Glauber dynamics of the Ising antiferromagnet in a field on the stack of honeycomb layers

Every site of the stack of honeycomb layers (each site has 3 in-plane bonds and 2 interlayer bonds) has a spin + or −. A configuration's weight has a factor 4/5 per in-plane bond with equal spins, 1/2 per interlayer bond with equal spins and 3 per +. At rate 1 each site is redrawn given the rest. Bound the generator's least nonzero decay rate Δ, for all large periodic systems whose sides are multiples of 6 cells.

All bounds and ranges are rounded outwards (lower limits down, upper ones up). The percentage width comes from the printed bounds.

Dobrushin's bound. A one-site difference between two coupled copies heals at rate 1. It spreads to a neighbour no faster than its influence, the total variation by which it changes that neighbour's law. So Δ ≥ 1 − Σ influence. Throughout, outside neighbours are treated as independent, even if shared or adjacent, which only adds cases. A site's law, as one neighbour (the partner) changes, with one row for each value of its odds:
other neighbours | odds +:− without the partner | P(+) if the partner is +, − | influence (decimals rounded up)
in-plane bond (largest only):
in-plane ++, interlayer ++ | 12:25 | 48/173, 3/8 | 135/1384
in-plane ++, interlayer +− | 48:25 | 192/317, 12/17 | 540/5389
in-plane ++, interlayer −− | 192:25 | 768/893, 48/53 | 0.0457
in-plane +−, interlayer ++ | 3:4 | 3/8, 15/31 | 27/248
in-plane +−, interlayer +− | 3:1 | 12/17, 15/19 | 27/323
in-plane +−, interlayer −− | 12:1 | 48/53, 15/16 | 27/848
in-plane −−, interlayer ++ | 75:64 | 15/31, 375/631 | 0.1105
in-plane −−, interlayer +− | 75:16 | 15/19, 375/439 | 540/8341
interlayer bond:
in-plane +++, interlayer + | 96:125 | 48/173, 192/317 | 0.3283
in-plane +++, interlayer − | 384:125 | 192/317, 768/893 | 0.2544
in-plane ++−, interlayer + | 6:5 | 3/8, 12/17 | 45/136
in-plane ++−, interlayer − | 24:5 | 12/17, 48/53 | 180/901
in-plane +−−, interlayer + | 15:8 | 15/31, 15/19 | 180/589
in-plane +−−, interlayer − | 15:2 | 15/19, 15/16 | 45/304
in-plane −−−, interlayer + | 375:128 | 375/631, 375/439 | 0.2600
in-plane −−−, interlayer − | 375:32 | 375/439, 375/391 | 0.1049
With the largest influences rounded up, 1 − (3·0.1105 + 2·45/136) gives Δ ≥ 0.00673.

Pairs. Minus the generator is a sum H of projectors hₓ = 1 − (conditional average over site x), which commute unless adjacent, so H² ≥ H + Σ{h,h′} over bonds. Also {h,h′} ≥ −c(h + h′), with c the two sites' maximal correlation given the rest. The largest distinct values:
bond | their odds without each other | joint weights | c²
in-plane | 75:64, 75:64 | [[5625,6000], [6000,4096]] | 0.0122
interlayer | 6:5, 6:5 | [[36,60], [60,25]] | 2700²/(96·85·96·85) = 2025/18496
So the largest c on each bond equals the largest influence, and this gains nothing on Dobrushin.

The coefficient of h may depend on the other sites, which h leaves alone. An exact check shows {h,h′} + ah + a′h′ ≥ 0 with these a, listed by the site's odds without its partner, for partner +, −:
interlayer bond: 96:125 → 0.31, 0.342; 384:125 → 0.235, 0.358; 375:128 → 0.213, 0.47; 375:32 → 0.093, 0.372; 6:5 → 0.282, 0.394; 24:5 → 0.179, 0.358; 15:8 → 0.254, 0.425; 15:2 → 0.132, 0.363
in-plane bond: 12:25 → 0.076, 0.108; 48:25 → 0.09, 0.125; 192:25 → 0.044, 0.069; 75:64 → 0.088, 0.14; 75:16 → 0.06, 0.095; 75:4 → 0.022, 0.035; 3:4 → 0.087, 0.125; 12:1 → 0.031, 0.05; 3:1 → 0.075, 0.115
Over its bonds, a site's a add up, for example, to 2·0.31 + 3·0.076 = 0.848 amid in-plane +++, interlayer ++; 0.342 + 0.235 + 3·0.09 = 0.847 amid in-plane +++, interlayer +−; 2·0.282 + 0.108 + 2·0.087 = 0.846 amid in-plane ++−, interlayer ++; 0.394 + 0.179 + 0.125 + 2·0.075 = 0.848 amid in-plane ++−, interlayer +−; 2·0.358 + 0.069 + 2·0.031 = 0.847 amid in-plane ++−, interlayer −−; 2·0.254 + 0.088 + 2·0.125 = 0.846 amid in-plane +−−, interlayer ++; 0.425 + 0.132 + 0.06 + 2·0.115 = 0.847 amid in-plane +−−, interlayer +−; 2·0.372 + 3·0.035 = 0.849 amid in-plane −−−, interlayer −−. The largest possible sum is 0.849, so Δ ≥ 0.151.

Clusters. A semidefinite program shares the products in H² among the bonds and the connected sets of k sites, so that each set's Σb{h,h′} + Σah is ≥ 0 for every boundary. Then Δ ≥ 1 − Σa, summed over the sets that contain a site.
k | shapes | boundary cases | Δ ≥ (each a constant) | Δ ≥ (each a depends on the neighbours) | unknowns in the latter | seconds
2 | 2 | 81 | 0.00696 | 0.155 | 34 | 0.06
3 | 3 | 927 | 0.0620 | 0.176 | 163 | 2
Without the positive products of non-neighbours, k = 3 gives 0.164.

Upper bound. Δ ≤ ⟨H²⟩/⟨H⟩ for any test function. Take Σεₓuₓ, with u = 1, −1 on +, − and ε alternating in sign. With dₓ = hₓuₓ, the ratio is 1 + 2Σ_bonds Re(ε*ε′)⟨dd′⟩/Σ_sites |ε|²⟨d²⟩. Each average lies between its extremes over all boundary conditions of a surrounding patch:
patch | ⟨d²⟩ | ⟨dd′⟩ in-plane | ⟨dd′⟩ interlayer | Δ ≤
10 sites (0.03 s) | 0.528 to 0.884 | 0.0374 to 0.0889 | 0.149 to 0.269 | 0.536
14 sites (0.04 s) | 0.545 to 0.862 | 0.0392 to 0.0861 | 0.154 to 0.258 | 0.507
20 sites (0.7 s) | 0.569 to 0.834 | 0.0411 to 0.0833 | 0.158 to 0.25 | 0.474
Per cell, the last is 1 + (−6·0.0411 − 4·0.158)/(2·0.834). So 0.176 ≤ Δ ≤ 0.474, a width of 63% of the upper bound.